Band minimum with Raman-type spin–orbit coupling, in a rectangular lattice with plane group pm

A spin-½ particle in the infinite plane has H = p² + 0.5 p₁σy + 0.1 σz + V, where p₁ and p₂ are the components of −i∇ along ∇x and across it (on the side of ∇y), and

V = −0.3 C₁ − 0.3 C₂ + 0.5 C₃
C₁ = cos x
C₂ = cos y
C₃ = cos x sin y

The coordinates are the phases bᵢ·r of the cell's reciprocal basis, so ∇² = ∂x² + 1.5∂y², with energies in units of ħ²b₁²/2m. Reciprocal vectors G = (h, j) have integer entries, and |G|² = h² + 1.5j². Bound its least energy E₁ over all Bloch vectors. Γ is the point k = 0.

Bounds are rounded outwards (lower ones down, upper ones up), and squared distances are rounded up. Percentages come from the printed numbers.

Term by term V ≥ −(0.3×1 + 0.3×1 + 0.5×1) = −1.1, and subdividing the cell proves V ≥ v = −0.884. First bound E₀, the least energy of p² + V, whose eigenfunction is positive and so fully symmetric.

function | t = p² | mean square
f₁ = 1 | 0 | 1
f₂ = cos x | 1 | 1/2
f₃ = cos y | 1.5 | 1/2
f₄ = sin y | 1.5 | 1/2
f₅ = cos x cos y | 2.5 | 1/4
f₆ = cos x sin y | 2.5 | 1/4
f₇ = cos 2x | 4 | 1/2
f₈ = cos 2x sin y | 5.5 | 1/4

C₁f₁ = f₂
C₂f₁ = f₃
C₃f₁ = f₆
Vf₁ = −0.3 f₂ − 0.3 f₃ + 0.5 f₆
C₁f₂ = (1/2) f₁ + (1/2) f₇
C₂f₂ = f₅
C₃f₂ = (1/2) f₄ + (1/2) f₈
Vf₂ = −0.15 f₁ + 0.25 f₄ − 0.3 f₅ − 0.15 f₇ + 0.25 f₈

Orthogonal to f₁ and f₂, p² + V ≥ t + v ≥ 1.5 − 0.884 = 0.616. So E = −0.14 is a lower bound if the Schur complement of p² + V − E on f₁ and f₂ is nonnegative. Each other function lowers that by at most the product of its couplings over t + v − E, which leaves [[a, b], [b, c]], with
a = 0.14 − 0.045/0.756 − 0.0625/1.756 ≥ 0.0448
c = 0.57 − 0.03125/0.756 − 0.0225/1.756 − 0.01125/3.256 − 0.015625/4.756 ≥ 0.5091
b = −0.15
As a > 0 and ac ≥ b², E₀ ≥ −0.14. From above, f₁ + u f₂ has energy (−0.3 u + 0.5 u²)/(1 + 0.5 u²), and u = 0.29 gives E₀ ≤ −0.043. More functions give −0.0996 ≤ E₀ ≤ −0.0995.

Without V the least energy is min [p² − √(0.25 p² + 0.01)] = −0.1025, so E₁ ≥ −0.987. Multiplying the minimizing spinor plane wave by that eigenfunction gives E₁ ≤ E₀ − 0.1025 ≤ −0.202. Completing squares, H = (p₁ + 0.25σy)² + p₂² − 0.0625 + 0.1σz + V. A gauge field, even a matrix one, can't bring the kinetic energy below that of the spinor's modulus, so this diamagnetic inequality gives E₁ ≥ E₀ − 0.0625 − 0.1 ≥ −0.263. Or give a share s of p² to the spin terms and the rest to V, and add the two parts' least energies. These rows include the best of s = 0.1, 0.2, …, 0.9:

s | spin part ≥ | lattice part ≥ | E₁ ≥
0.2 | −0.321 | −0.124 | −0.445
0.4 | −0.173 | −0.164 | −0.337
0.6 | −0.129 | −0.235 | −0.364

V's symmetries, with the spin turned to match and time reversed for each reflection, leave 1/2 of the zone, a quadrilateral with corners X = (1/2, 0), X′ = (−1/2, 0), S = (1/2, 1/2) and S′ = (−1/2, 1/2). Keep 82 spinor waves, and use H ≥ p² − 0.5 |p| − 0.984 on the rest, with |p| ≥ |G| − max |k|, in a Schur complement at energy 0.7, to get a lower matrix. Cut the domain into cells, and let μ be the lower matrix's least eigenvalue at k, which is at most the lowest band there. For any point c, μ − |k − c|² is concave in k, so its least value at the corners bounds the whole cell. With rounded entries, eight triangles give E₁ ≥ −0.260:

corners | μ there | c | squared distance to c | least difference
(−1/4, 0), X′, (−1/4, 1/8) | −0.208, −0.177, −0.187 | (−0.31, 0.01) | 0.004, 0.037, 0.024 | −0.214
(0, 0), (−1/4, 0), (−1/4, 1/8) | −0.211, −0.208, −0.187 | (−0.12, 0.01) | 0.015, 0.018, 0.037 | −0.226
(0, 0), (−1/4, 1/8), (0, 1/4) | −0.211, −0.187, −0.131 | (−0.09, 0.05) | 0.012, 0.035, 0.069 | −0.223
(0, 1/4), X′, S′ | −0.131, −0.177, 0.043 | (−0.28, 0.11) | 0.108, 0.067, 0.277 | −0.244
(0, 1/4), S, S′ | −0.131, 0.043, 0.043 | (0, 0.48) | 0.080, 0.251, 0.251 | −0.211
(1/4, 1/8), (0, 0), (0, 1/4) | −0.187, −0.211, −0.131 | (0.09, 0.05) | 0.035, 0.012, 0.069 | −0.223
X, (0, 0), (1/4, 1/8) | −0.177, −0.211, −0.187 | (0.22, 0) | 0.079, 0.049, 0.025 | −0.260
X, S, (0, 1/4) | −0.177, 0.043, −0.131 | (0.28, 0.11) | 0.067, 0.277, 0.108 | −0.244

Ritz's value at (−1/8, 0), found by the bisection below, gives E₁ ≤ −0.211626. The slack is the distance to the best upper bound, as a share of E₀ − E₁ ≈ 0.112. Now bisect the worst cell repeatedly, each half keeping its parent's bound if that is better. Here the corner values and distances aren't rounded.

method | E₁ ≥ | slack | time
diamagnetic | −0.263 | 46% | –
sharing, s = 0.4 | −0.337 | 112% | –
two triangles | −0.443 | 207% | 13 ms
eight triangles | −0.258 | 41% | 77 ms
30 triangles | −0.2137 | 1.9% | 0.4 s
120 triangles | −0.211630 | 0.0036% | 1.4 s

So −0.211630 ≤ E₁ ≤ −0.211626. At Γ the band is at least −0.21091, so the minimum isn't there. The spin terms gain between 1.09 and 1.10 times what they do without V. At other couplings:

spin–orbit terms times | E₀ − E₁ | without V | a near-best k
0.5 | [0.102, 0.103] | 0.100 | (0, 0)
1 | [0.112, 0.113] | 0.103 | (−0.13, 0)
1.5 | [0.175, 0.176] | 0.158 | (−0.43, 0)